A massless particle in a sum of two powers in one dimension: local-energy bounds for a nonlocal operator

In the continuum in one dimension (ħ = c = 1), H = |p| + V(r), where |p| = √(−∇²), r = |x| and V = r² + 15r^(3/2). Bound the lowest level E for even parity and odd parity. Gaps are relative to the kinetic energy.

Bounds are rounded outwards (lower ones down, upper ones up). Gaps come from the printed numbers.

Dividing out x turns the odd sector into the radial problem in D = 3 dimensions, and the even one has D = 1. The kernel of |p| is negative off the diagonal, so Barta's inequality survives: E ≥ inf L, with L = V + (|p|ψ)/ψ, for any positive ψ. Take ψ = z^h Q(z), with z = a²/(a² + r²), h = (D + 1)/2 and a polynomial Q. Since z^h is the Poisson kernel, |p| acts on it by a derivative in a, and further derivatives give |p|z^(h+j) = z^h Tⱼ(z)/a, with T₀ = 2hz − 1 and Tⱼ₊₁ = Tⱼ + [Tⱼ/2 − (1 − z)(hTⱼ + zTⱼ′)]/(h + j). For each number of terms, a is chosen anew and linear programs choose Q, which is rounded to integers, and interval arithmetic proves each infimum. The tables show L at a few radii, the Ritz upper bound from the same functions, and the gap between the two bounds.

For even parity, D = 1, and the recursion starts with T₀ = −1 + 2z, T₁ = −1/2 − 2z + 4z², T₂ = −3/8 − 3z/4 − 3z² + 6z³ and T₃ = −5/16 − z/2 − z² − 4z³ + 8z⁴.
- a = 0.3 and Q = 1 give L = V + (−10 + 20z)/3 ≥ 2.52, tightest at r ≈ 0.27. This ψ has ⟨|p|⟩ = 5/3 and ⟨V⟩ ≈ 1.8328.
- a = 0.5 and Q = 1 + 2691z give L = V + (−2693 − 10760z + 21528z²)/Q ≥ 2.99, tightest at r = 0.
- a = 0.5 and Q = 1 + 2580z + 130z² give L = V + (−5359 − 21022z + 39720z² + 3120z³)/(2Q) ≥ 3.03, tightest at r ≈ 0 and 0.31.
- a = 0.4 and Q = 1 + 5988z − 5086z² + 1726z³ give L = V + (−65085 − 360900z + 1499360z² − 1496800z³ + 552320z⁴)/(16Q) ≥ 3.064, tightest at r ≈ 0 and 0.25.
- a = 0.5 and Q = 1 + 39z + 289z² − 121z³ − 211z⁴ + 155z⁵ give L ≥ 3.118, tightest at r ≈ 0 and 0.20.
terms | L(0.025) | L(0.08) | L(0.15) | L(0.3) | L(0.8) | lower | upper | gap | lower bound's time
1 | 3.35 | 3.24 | 2.89 | 2.55 | 8.86 | 2.52 | 3.500 | 52% | 6 ms
2 | 3.04 | 3.12 | 3.14 | 3.08 | 6.07 | 2.99 | 3.154 | 8.6% | 0.1 s
3 | 3.07 | 3.15 | 3.15 | 3.04 | 5.90 | 3.03 | 3.152 | 6.4% | 0.2 s
4 | 3.096 | 3.135 | 3.105 | 3.076 | 5.898 | 3.064 | 3.1506 | 4.6% | 0.3 s
6 | 3.148 | 3.174 | 3.134 | 3.146 | 3.469 | 3.118 | 3.1484 | 1.6% | 0.4 s
With up to eight terms Ritz reaches 3.1484, which leaves a gap of 1.6% of the kinetic energy, itself about 1.90.

For odd parity, D = 3, and the recursion starts with T₀ = −1 + 4z, T₁ = −1/4 − 2z + 6z², T₂ = −1/8 − z/2 − 3z² + 8z³ and T₃ = −5/64 − z/4 − 3z²/4 − 4z³ + 10z⁴.
- a = 0.4 and Q = 1 give L = V + (−5 + 20z)/2 ≥ 6.39, tightest at r ≈ 0.35. This ψ has ⟨|p|⟩ = 15/4 and ⟨V⟩ ≈ 3.5141.
- a = 0.5 and Q = 1 + z give L = V + (−5 + 8z + 24z²)/(2Q) ≥ 6.54, tightest at r ≈ 0.31.
- a = 0.6 and Q = 1 + 1792z + 1663z² give L = V + (−26275 − 176460z + 230520z² + 532160z³)/(24Q) ≥ 6.75, tightest at r ≈ 0 and 0.34.
- a = 0.4 and Q = 1 + 10427z − 13701z² + 5505z³ give L = V + (−424065 − 4920240z + 31851600z² − 42120960z³ + 17616000z⁴)/(128Q) ≥ 6.838, tightest at r ≈ 0.17 and 0.40.
- a = 0.6 and Q = 2 − 14z + 53z² + 365z³ − 559z⁴ + 239z⁵ give L ≥ 6.916, tightest at r ≈ 0.28 and 0.56.
terms | L(0.06) | L(0.15) | L(0.3) | L(0.8) | L(1.5) | lower | upper | gap | lower bound's time
1 | 7.50 | 7.16 | 6.45 | 10.87 | 27.97 | 6.39 | 7.265 | 21% | 6 ms
2 | 6.82 | 6.77 | 6.55 | 11.04 | 28.01 | 6.54 | 6.968 | 10% | 90 ms
3 | 6.85 | 6.90 | 6.77 | 9.68 | 23.13 | 6.75 | 6.945 | 4.7% | 0.1 s
4 | 6.994 | 6.844 | 6.880 | 9.187 | 22.14 | 6.838 | 6.9405 | 2.5% | 0.3 s
6 | 6.994 | 6.973 | 6.917 | 7.001 | 9.623 | 6.916 | 6.9364 | 0.49% | 0.4 s
With up to eight terms Ritz reaches 6.9364, which leaves a gap of 0.49% of the kinetic energy, itself about 4.18.

The step from even parity to odd parity is between 3.767 and 3.819.